Frustrating spins 1/2 on a 13-site fragment of the triangular lattice

All 13 sites have spin s = 1/2. H = Σ J Sᵢ·Sⱼ over 22 bonds:
J = 1 on 1–3, 2–3, 3–4, 3–5, 4–6, 5–8, 6–7, 6–9, 7–8, 8–10, 9–11, 10–11, 11–12, 11–13
J = x on 1–2, 4–5, 4–7, 5–7, 7–9, 7–10, 9–10, 12–13
As x rises from 0, bound the first point x* at which the ground state's total spin changes.

Bounds are rounded outwards (lower ones down, upper ones up), and the intercepts and slopes of the states' lines are rounded up. Percentages come from the printed bounds.

Write H = A + xB. For x ≤ 0, Lieb–Mattis applies to the sublattices {1,2,4,5,7,9,10,12,13} and {3,6,8,11}, of spins 9×1/2 = 9/2 and 4×1/2 = 2, so S = 5/2. Let E be the lowest energy with S = 5/2, and F that of the other 6 sectors. Certified diagonalization (0.1 s) gives, at x = 0:
S | multiplets | energy ≥ | slope ⟨B⟩ ≤
1/2 | 429 | −4.889 | 1.591
3/2 | 572 | −5.107 | 1.720
5/2 | 429 | −5.282 | 1.784
7/2 | 208 | −3.825 | 1.731
9/2 | 65 | −1.744 | 1.920
11/2 | 12 | 0.820 | 1.989
The one sector left out has energy ≥ 3.499.

Split B into solvable pieces, with S(…) summing spins:
  0.5 S(4,5,7)² ≥ 0.5×(1/2)×(3/2) = 0.375; likewise S(7,9,10)²
  S₁·S₂ ≥ −(1/2)×(1/2 + 1) = −0.75; likewise S₁₂·S₁₃
Subtract the squares' s(s+1) terms, 3×0.75 = 2.25. So B ≥ 2×0.375 − 2×0.75 − 2.25 = −3. By Weyl, F ≥ −5.107 − 3x while E's state at x = 0 gives E ≤ −5.281 + 1.784x, so x* ≥ 0.174/4.784 ≥ 0.0363.

E and F are concave, so they lie above their chords and below their states' lines ⟨A⟩ + x⟨B⟩. The spin holds while one of E's lines is under F's chords, and has changed once one of F's lines is under E's chords. A coarse scan first finds the spin changed at x = 0.5, so start there.
x = 0.5: E ≥ −4.428 with line −5.225 + 1.595x, and F ≥ −4.638 (S = 3/2) with line −4.334 − 0.607x.
  −5.281 + 1.784x minus F's chord is −0.174 at 0 and 0.249 at 0.5, so x* ≥ 0.5×0.174/0.423 ≥ 0.20.
  −4.334 − 0.607x minus E's chord is 0.948 at 0 and −0.2095 at 0.5, so x* ≤ 0.5×0.948/1.1575 ≤ 0.41.
x = 0.3: E ≥ −4.758 with line −5.266 + 1.697x, and F ≥ −4.61 (S = 3/2) with line −5.082 + 1.575x.
  [0, 0.3] is safe: at worst, at 0.3, −4.756 < −4.610.
  −5.266 + 1.697x minus F's chord is −0.1469 at 0.3 and 0.2205 at 0.5, so x* ≥ 0.3 + 0.2×0.1469/0.3674 ≥ 0.379.
  −4.334 − 0.607x minus E's chord is 0.2419 at 0.3 and −0.2095 at 0.5, so x* ≤ 0.3 + 0.2×0.2419/0.4514 ≤ 0.408.
x = 0.42: E ≥ −4.5573 with line −5.247 + 1.6424x, and F ≥ −4.5911 (S = 3/2) with line −4.355 − 0.5618x.
  −5.247 + 1.6424x minus F's chord is −0.14428 at 0.3 and 0.033908 at 0.42, so x* ≥ 0.3 + 0.12×0.14428/0.178188 ≥ 0.3971.
  −4.355 − 0.5618x minus E's chord is 0.23446 at 0.3 and −0.033656 at 0.42, so x* ≤ 0.3 + 0.12×0.23446/0.268116 ≤ 0.4050.
x = 0.4: E ≥ −4.5903 with line −5.2512 + 1.6526x, and F ≥ −4.58 (S = 3/2) with line −4.3618 − 0.5451x.
  [0.3, 0.4] is safe: at worst, at 0.4, −4.590 < −4.580.
  −5.2512 + 1.6526x minus F's chord is −0.01016 at 0.4 and 0.033992 at 0.42, so x* ≥ 0.4 + 0.02×0.01016/0.044152 ≥ 0.4046.
  −4.3618 − 0.5451x minus E's chord is 0.01046 at 0.4 and −0.033442 at 0.42, so x* ≤ 0.4 + 0.02×0.01046/0.043902 ≤ 0.4048.

So 0.4046 ≤ x* ≤ 0.4048. The width is 0.049% of the lower end, and Weyl's bound reached 9.0% of that end. To first order in x, S = 1/2 would cross at (−4.889 + 5.282)/(1.784 − 1.591) ≈ 2.04. Classical spins start to cant near 0.333. Further diagonalization finds a ground state with S = 3/2 at x = 0.406 and 0.5; S = 1/2 at x = 1, 1.5, 2, 3, 5 and 10.